An SU(N) antiferromagnet on a graph of seven sites and ten bonds

Each site has one of N colours A, B, …, and Pᵢⱼ swaps two sites. Enclose the lowest eigenvalue E₀ of
  (a) H = 2P₁₂ + 2P₁₃ + 2P₂₄ + 2P₂₅ + 2P₃₆ + 2P₃₇ + 4P₄₅ + 3P₄₇ + 3P₅₆ + 4P₆₇, with N = 3
  (b) H = 4P₁₂ + P₁₃ + P₂₄ + P₂₅ + P₃₆ + P₃₇ + 4P₄₅ + P₄₇ + 4P₅₆ + 4P₆₇, with N = 3
  (c) H = P₁₂ + P₁₃ + P₂₄ + P₂₅ + P₃₆ + P₃₇ + P₄₅ + P₄₇ + P₅₆ + P₆₇, with N = 3
  (d) H = P₁₂ + P₁₃ + 2P₂₄ + 2P₂₅ + 2P₃₆ + 2P₃₇ + P₄₅ + P₄₇ + P₅₆ + P₆₇, with N = 3

Bounds are rounded outwards (lower ones down, upper ones up). Percentages come from the rounded numbers as printed.

(a) Each swap is ±1, so E₀ ≥ −26. A group of sites is classified by Young diagrams of at most N rows, written by their row lengths. The sum of the swaps of a new site with the group equals the content of the new box, its column minus its row (Jucys and Murphy). Too few colours forbid the lowest contents. The swaps of two new sites with a group add up to their two contents minus their own swap, which must be 1 if their boxes share a row and −1 if they share a column. Split H into the left sides of
  2(P₁₂ + P₂₄ + P₂₅) ≥ −4: site 2's box has content at least 1 − N = −2
  2(P₁₃ + P₃₆ + P₃₇) ≥ −4: site 3's box has content at least −2
  3(P₄₅ + P₄₇ + P₅₆ + P₆₇) ≥ −6: adding 4 and 6 to {5, 7} gives at least 1 − 2 − 1 from (1, 1), −1 + 0 − 1 from (2)
  P₄₅ + P₆₇ ≥ −2
The shared terms add up: 1 + 3 = 4 for P₄₅, P₆₇. So E₀ ≥ −16.

For an upper bound, take the antisymmetric states of colours A on site 1; ABC on sites 2, 4 and 5; ABC on sites 3, 6 and 7. A swap is −1 within a group, and between groups its mean is the chance that the two colours agree. So ⟨H⟩ = 2·(1/3) + 2·(1/3) + 2·(−1) + 2·(−1) + 2·(−1) + 2·(−1) + 4·(−1) + 3·(1/3) + 3·(1/3) + 4·(−1) = −38/3 ≤ −12.6666.

Hence −16 ≤ E₀ ≤ −12.6666, a gap of 16% of the trial energy's depth below the spectrum's mean (at 26/3). Numerically (uncertified) E₀ ≈ −15.0951, so the upper bound has 73% of the slack.

(b) Each swap is ±1, so E₀ ≥ −22. Split H into the left sides of
  P₁₂ + P₂₄ + P₂₅ ≥ −2: site 2's box has content at least −2
  P₁₃ + P₃₆ + P₃₇ ≥ −2: site 3's box has content at least −2
  P₄₅ + P₄₇ + P₅₆ + P₆₇ ≥ −2: adding 4 and 6 to {5, 7} gives at least 1 − 2 − 1 from (1, 1), −1 + 0 − 1 from (2)
  3P₁₂ + 3P₄₅ + 3P₅₆ + 3P₆₇ ≥ −12
Here 3 + 1 = 4 for P₁₂, P₄₅, P₅₆, P₆₇. So E₀ ≥ −18.

For an upper bound, take the antisymmetric states of colours AB on sites 1 and 2; ABC on sites 3, 6 and 7; AC on sites 4 and 5. So ⟨H⟩ = 4·(−1) + 1/3 + 1/4 + 1/4 − 1 − 1 + 4·(−1) + 1/3 + 4·(1/3) + 4·(−1) = −23/2 = −11.5.

Hence −18 ≤ E₀ ≤ −11.5, a gap of 35% of the trial energy's depth below the spectrum's mean (at 22/3). Numerically E₀ ≈ −13.9512, so the lower bound has 62% of the slack.

(c) Each swap is ±1, so E₀ ≥ −10. Split H into the left sides of
  P₁₂ + P₂₄ + P₂₅ ≥ −2: site 2's box has content at least −2
  P₁₃ + P₃₆ + P₃₇ ≥ −2: site 3's box has content at least −2
  P₄₅ + P₄₇ + P₅₆ + P₆₇ ≥ −2: adding 4 and 6 to {5, 7} gives at least 1 − 2 − 1 from (1, 1), −1 + 0 − 1 from (2)
So E₀ ≥ −6.

For an upper bound, take the antisymmetric states of colours A on site 1; ABC on sites 2, 4 and 5; ABC on sites 3, 6 and 7. So ⟨H⟩ = 1/3 + 1/3 − 1 − 1 − 1 − 1 − 1 + 1/3 + 1/3 − 1 = −14/3 ≤ −4.6666.

Hence −6 ≤ E₀ ≤ −4.6666, a gap of 17% of the trial energy's depth below the spectrum's mean (at 10/3). Numerically E₀ ≈ −5.7494, so the upper bound has 81% of the slack.

(d) Each swap is ±1, so E₀ ≥ −14. Split H into the left sides of
  P₁₂ + P₂₄ + P₂₅ ≥ −2: site 2's box has content at least −2
  P₁₃ + P₃₆ + P₃₇ ≥ −2: site 3's box has content at least −2
  P₂₄ + P₄₅ + P₄₇ ≥ −2: site 4's box has content at least −2
  P₃₆ + P₅₆ + P₆₇ ≥ −2: site 6's box has content at least −2
  P₂₅ + P₃₇ ≥ −2
Here 1 + 1 = 2 for P₂₅, P₃₇, P₂₄, P₃₆. So E₀ ≥ −10.

For an upper bound, take the antisymmetric states of colours A on site 1; ABC on sites 2, 4 and 5; ABC on sites 3, 6 and 7. So ⟨H⟩ = 1/3 + 1/3 + 2·(−1) + 2·(−1) + 2·(−1) + 2·(−1) − 1 + 1/3 + 1/3 − 1 = −26/3 ≤ −8.6666.

Hence −10 ≤ E₀ ≤ −8.6666, a gap of 10% of the trial energy's depth below the spectrum's mean (at 14/3). Numerically E₀ ≈ −9.3015, so the lower bound has 52% of the slack.